Vibrational levels v = 0 to 5 of ²⁶Mg¹⁹⁷Au

The ²Σ⁺ state of ²⁶Mg¹⁹⁷Au, not rotating and with electron spin ignored, is modelled in cm⁻¹ on the whole line by

H = −1.241 d²/dx² + V, V = 16790y² + 600y³ − 100y⁴ − 2200y⁵ + 2000y⁶, y = 1 − e⁻ˣ < 1.

Here x = 1.3(r − 2.451) for a bond length r in Å, and the reduced mass 22.955 u gives the kinetic coefficient K = 1.241. V was fitted to CCSD(T)/def2-TZVPP energies from 2.22 to 2.90 Å (rms error 0.7 cm⁻¹ about its unrounded minimum) and made to keep a single well outside that range; the rounded numbers define H.

Enclose the eigenvalues E₀ < … < E₅. Could a single Morse curve have these 6 levels? All claims are about this model, not about experiment.

Bounds, including derived ones and any figure marked "at least", are rounded outwards (lower ones down, upper ones up). Unless stated otherwise, widths and differences come from the printed numbers.

A lower bound on E₅ from a trial function needs one on E₆ first. The Morse curve M = 16800(y + 0.001)² − 4 lies under V, since V − M ≈ 3.983 − 33.6y − 10y² + 600y³ − 100y⁴ − 2200y⁵ + 2000y⁶ is never negative for y ≤ 1 (Sturm's theorem). Its levels, 289.0711(v + ½) − 1.241(v + ½)² − 4, are lower bounds by the min–max principle: E₀ ≥ 140.2, E₁ ≥ 426.8, E₂ ≥ 710.9, E₃ ≥ 992.5, E₄ ≥ 1271.6, E₅ ≥ 1548.3 and E₆ ≥ 1822.5.

As trial functions take φ_v = exp(−(115.98 − v)x − 116.4e⁻ˣ) L_v^(231.96 − 2v)(232.8e⁻ˣ), with L a Laguerre polynomial. They are the eigenfunctions of a Morse curve close to 16814(y + 0.000687)², and their mean energies ε and variances σ² are rational. Kato's inequalities, ε − σ²/(β − ε) ≤ E_v ≤ ε + σ²/(ε − α) for E_(v−1) ≤ α < ε < β ≤ E_(v+1), pass each level's best bound so far to its neighbour. Going down, the first step is 1551.88839 − 4.7737/(1822.5 − 1551.88839) for E₅. Going up from E₀ ≤ 144.0499, the first step is 430.37119 + 2.374/286.32129 for E₁.

v | ε | σ² | lower | upper
0 | 144.04987 | 1.248 | 144.0455 | 144.0499
1 | 430.37119 | 2.374 | 430.3628 | 430.3795
2 | 714.31852 | 1.937 | 714.3116 | 714.3254
3 | 995.88901 | 1.722 | 995.8828 | 995.8952
4 | 1275.07988 | 2.594 | 1275.0705 | 1275.0892
5 | 1551.88839 | 4.7737 | 1551.8707 | 1551.9057

Lehmann's method uses all functions at once: if (H − λ)(H − 1822.5) is negative on a j-dimensional space, at least j levels lie between λ and 1822.5, and as at most 6 lie below that, E_(6−j) > λ. Take exp(−(110.98 + k)x − 116.4e⁻ˣ) for k = 0, …, N − 1, which span φ₀ to φ₅ at N = 6. With Ritz values from above, the widths, in parts per million of the fundamental (286.3 cm⁻¹), are as follows. The first row is the table above, and the others are taken before rounding. Only the first row's time includes optimizing the exponents.

functions | E₀ | E₁ | E₂ | E₃ | E₄ | E₅ | time
one each | 15 | 58 | 48 | 43 | 65 | 120 | 600 ms
N = 6 | <0.001 | 0.0075 | 0.54 | 5.8 | 12 | 46 | 8 ms
N = 10 | <0.001 | <0.001 | <0.001 | <0.001 | 0.031 | 1.6 | 10 ms
N = 14 | <0.001 | <0.001 | <0.001 | <0.001 | <0.001 | <0.001 | 10 ms

For v = 1 and 2, ε is provably below E_v (by up to 0.0010), so the mean alone would have been a false upper bound. The best of these enclosures for ²⁶Mg¹⁹⁷Au, rounded outwards, are:

v | E_v | E_v − 2E_(v−1) + E_(v−2)
0 | [144.04583, 144.04584] | –
1 | [430.37168, 430.37169] | –
2 | [714.31956, 714.31957] | [−2.37799, −2.37795]
3 | [995.88844, 995.88845] | [−2.37902, −2.37898]
4 | [1275.07688, 1275.07689] | [−2.38046, −2.38042]
5 | [1551.88306, 1551.88307] | [−2.38228, −2.38224]

A Morse spectrum has equal second differences, so these levels are not one. Extrapolating it from the lowest three gives 10E₂ − 15E₁ + 6E₀ for v = 5. That lies in [1551.89523, 1551.89554], and is too high by at least 0.012 cm⁻¹.

Gaps and ratios use the printed bounds unless stated. Intermediate decimals and uncertified values are each rounded from full precision.